Weighted clusters for the spin-1/2 J–Q model on a bond-depleted simple cubic lattice, J = (1, 1, 1), Q = 5

Spins 1/2 sit on an infinite simple cubic lattice with 1/6 of its bonds removed. Its 3D cell has four sites (A1, A2, B1, B2), and A2(1,0,0) is A2 shifted by (1,0,0) cells. Each cell's ten bonds form three symmetry classes:
class 1, J₁ = 1: A1–A2, A1–A2(1,0,0), A1–A2(0,−1,0), A1–A2(1,−1,0) (making sheets)
class 2, J₂ = 1: B1–B2, B1–B2(1,0,0) (making chains)
class 3, J₃ = 1: A1–B1, A1–B2(0,−1,−1), A2–B1(−1,0,−1), A2–B2 (making chains)
H = Σ J Sᵢ·Sⱼ − Q Σ R counts each bond once, with Q = 5 and ħ = 1. Each cell has a term R on the rings A1–A2–A1(0,1,0)–A2(1,0,0) and A1–A2(1,−1,0)–A1(1,0,0)–A2(1,0,0). On a ring 1–2–3–4, R = Π₁₂Π₃₄ + Π₁₄Π₂₃, with the singlet projector Πᵢⱼ = 1/4 − Sᵢ·Sⱼ. Bound the ground-state energy per site, e.

Bounds are rounded outwards (lower ones down, upper ones up). Unless stated otherwise, gaps and percentages come from the printed numbers.

Let c₁, c₂, c₃ be the means of ⟨S·S⟩ over each class and r that of ⟨R⟩ over the rings. Then e = c₁ + 0.5 c₂ + c₃ − 2.5 r. One bond has S·S = −3/4, 1/4 at total spin 0, 1, with levels −0.75, 0.25. R lies between 0 and 3/2. Term by term, e ≥ −(5/2) × 0.75 − (1/2) × 7.5 = −5.6250.

Any state bounds e from above. These repeat a unit along the given cell vectors, perhaps with commuting or disjoint gates on top, so that interval arithmetic can evaluate them on the infinite lattice.
optimized unit | repeated by | e ≤
eight unentangled spins | (1,1,2) (1,0,0) (0,1,0) | −1.875 + 10⁻⁶
one 16-site and two 4-site clusters | (2,0,0) (1,2,1) (0,1,−1) | −2.4027
one 16-site cluster joined by four 4-site gates | (1,1,2) (1,1,0) (1,−1,0) | −2.5838

For Anderson's cluster bound, spread one cell's total couplings, 4 for c₁, 2 for c₂, 4 for c₃ and −10 for r, over the matching terms in a cluster, to make an operator W. Averaged over its symmetry copies, ⟨W⟩ = 4e in the ground state, so e ≥ λ/4 for its lowest eigenvalue λ. The weights can be tuned, and other terms added with weights that cancel over equivalent places, since neither changes that average. These are five of 38 clusters tried with tuned weights, each the best trade-off of bound and simplicity in its size range, except IV, picked as a weaker contrast:
I, a class-3 bond with six of its eight neighbours and one further site: A1, B1, A2(0,−1,0), A2(1,−1,0), A1(0,−1,0), A2, A2(1,0,0), B2, B2(1,0,0)
II, a class-3 bond with seven of its eight neighbours and two further sites: A1, B1, B2(0,−1,−1), A2, A2(1,0,0), B2, B2(1,0,0), A2(0,−1,0), A2(1,−1,0), A1(0,−1,0), A1(0,1,0)
III, a class-3 bond with seven of its eight neighbours and four further sites: A1, B1, B2(0,−1,−1), A2, A2(1,0,0), B2, B2(1,0,0), A2(0,−1,0), A2(1,−1,0), A1(0,−1,0), A1(0,1,0), A1(1,0,0), A1(−1,0,0)
IV, B1 with its four neighbours and eight further sites: B1, A1, A2(1,0,1), B2, B2(1,0,0), B1(1,0,0), B1(−1,0,0), A2, A2(1,0,0), A1(0,1,1), A1(1,1,1), A1(0,1,0), A2(1,1,1)
V, A1 with its six neighbours and eight further sites: A1, B1, B2(0,−1,−1), A2, A2(1,0,0), A2(0,−1,0), A2(1,−1,0), A1(0,1,0), A1(0,−1,0), A1(1,0,0), A1(−1,0,0), B2, B2(1,0,0), B1(0,−1,−1), B1(−1,−1,−1)

The table has certified lower bounds on e, with the number of free weights in brackets. The gap is from a row's best bound to the best trial state's energy, relative to 2.2713, that state's depth below the infinite-temperature energy −0.3125.
cluster | sites | bonds by class | equal weights | tuned weights | added pair terms | added four-site terms | gap | seconds
I | 9 | 6+2+3 | −4.6778 | −3.1797 (3) | −3.1708 (6) | −3.1602 (9) | 25% | 0.1
II | 11 | 8+2+4 | −3.6485 | −3.0416 (6) | −3.0229 (17) | −3.0113 (130) | 19% | 15
III | 13 | 12+2+4 | −3.2487 | −2.9697 (9) | −2.9082 (27) | not run | 14% | 2
IV | 13 | 8+4+6 | −4.5142 | −4.5069 (3) | −4.5046 (9) | not run | 85% | 0.4
V | 15 | 12+4+6 | −3.2296 | −2.9519 (4) | −2.9011 (12) | not run | 14% | 8
On V, tuned weights close 43% of the gap from −3.2296 and added pair terms 7.9%. The 11 sites of II beat the 13 of IV by 1.4933.

Number the sites of III from 1 to 13. Each row's terms share its weight evenly.
for | terms | equal weight | mean in a ground state of that W | tuned weight
c₁ | 1–4, 1–5 | 2/3 | −0.322 | 8.69
c₁ | 1–8, 1–9 | 2/3 | −0.333 | 8.36
c₁ | 4–11, 5–11 | 2/3 | −0.398 | −3.15
c₁ | 4–13, 5–12 | 2/3 | −0.409 | −3.31
c₁ | 8–10, 9–10 | 2/3 | −0.416 | −3.35
c₁ | 8–13, 9–12 | 2/3 | −0.404 | −3.24
c₂ | 2–6, 2–7 | 2 | −0.485 | 2
c₃ | 1–2 | 1 | −0.102 | 3.3
c₃ | 1–3 | 1 | −0.137 | 1.54
c₃ | 4–6, 5–7 | 2 | −0.176 | −0.84
r | 1–4–11–5 | −2.5 | 0.964 | −2.37
r | 1–9–12–5, 13–8–1–4 | −5 | 0.991 | −5.02
r | 10–8–1–9 | −2.5 | 1.019 | −2.61
Equal weights let r be 0.964 on 1–4–11–5 but 1.019 on the equivalent 10–8–1–9. Tuning gives these two terms the weights −2.4 and −2.6, and both means become 0.892 in a mixture of the tuned W's lowest states. For total Sᶻ = 1/2, 3/2, 5/2, 7/2, 9/2, W's lowest levels are −11.8795, −11.8786, −11.8386, −11.4293, −11.0234, and no other sector goes below the least of them. With these rounded weights, interval Cholesky factorization proves W ≥ −11.8796, so e ≥ −2.9699. The table's −2.9697 comes from a separate certificate, with the weights tuned to seven decimals.

That optimum still tells apart operators that the lattice makes equivalent. Added terms equalize the sets (a), (b) and (c) in turn, each the best of up to four tried, using seven of the 18 further free weights.
set | added terms | mean just before its turn | weight
(a) | S·S on 2–8, 2–9 | 0.159 | −0.41
(a) | S·S on 3–4, 3–5 | 0.202 | 0.21
(a) | S·S on 6–11, 7–11 | 0.132 | 0.2
(b) | S·S on 1–6, 1–7 | 0.146 | −0.67
(b) | S·S on 2–4, 2–5 | 0.144 | −0.37
(b) | S·S on 3–8, 3–9 | 0.197 | 1.03
(b) | S·S on 6–13, 7–12 | 0.153 | 0.01
(c) | S·S on 1–10 | 0.170 | −1.11
(c) | S·S on 1–11 | 0.176 | −2.13
(c) | S·S on 4–8, 5–9 | 0.216 | 3.24
The 13 earlier weights are now 8.65, 8.98, −3.17, −3.99, −2.66, −3.81, 2, 2.65, 2.16, −0.81, −1.93, −6.11, −1.96. With this rounding, W ≥ −11.7610, so e ≥ −2.9403, a gain of 0.0296. With unrounded weights, the three steps bring 14%, 32% and 54% of the gain. The table's −2.9082 comes from a separate certificate, with all 27 free weights tuned to seven decimals.

The best lower bound is the table's entry for V with added pair terms, whose certificate isn't printed. So −2.9011 ≤ e ≤ −2.5838, which is 0.7088 to 1.0261 below the unentangled state's −1.875. Diagonalizing 20 sites with periods (2,1,0) (1,0,1) (0,2,1) gives an uncertified −2.6802.
uncertified mean | optimum of cluster V | best trial state | difference × coefficient in e
c₁ | −0.3400 | −0.3223 | 0.0177
c₂ | −0.4641 | −0.3902 | 0.0370
c₃ | −0.1370 | −0.1708 | −0.0338
r | 0.8768 | 0.7583 | 0.2963
The last column adds up to 0.3172, which differs from cluster V's gap of 0.3173 owing to rounding.

Retuning cluster III, without added terms, at other values of Q gives these bounds, beside its uncertified means:
Q | e ≥ | c₁ | c₂ | c₃ | r
2 | −1.6568 | −0.35 | −0.47 | −0.22 | 0.85
3 | −2.0865 | −0.35 | −0.47 | −0.19 | 0.87
4 | −2.5254 | −0.35 | −0.47 | −0.17 | 0.88
6 | −3.4173 | −0.35 | −0.47 | −0.14 | 0.90
7 | −3.8669 | −0.35 | −0.47 | −0.13 | 0.90
9 | −4.7697 | −0.35 | −0.47 | −0.11 | 0.90
Used as a trial state at another Q, the original ground state has energy e + (−0.5 r)(Q − 5), which can't be below that row's bound. Since e ≤ −2.5838, Q = 9 gives r ≤ (−4.7697 + 2.5838)/(−2) ≤ 1.093 and Q = 2 gives r ≥ (−1.6568 + 2.5838)/1.5 ≥ 0.618.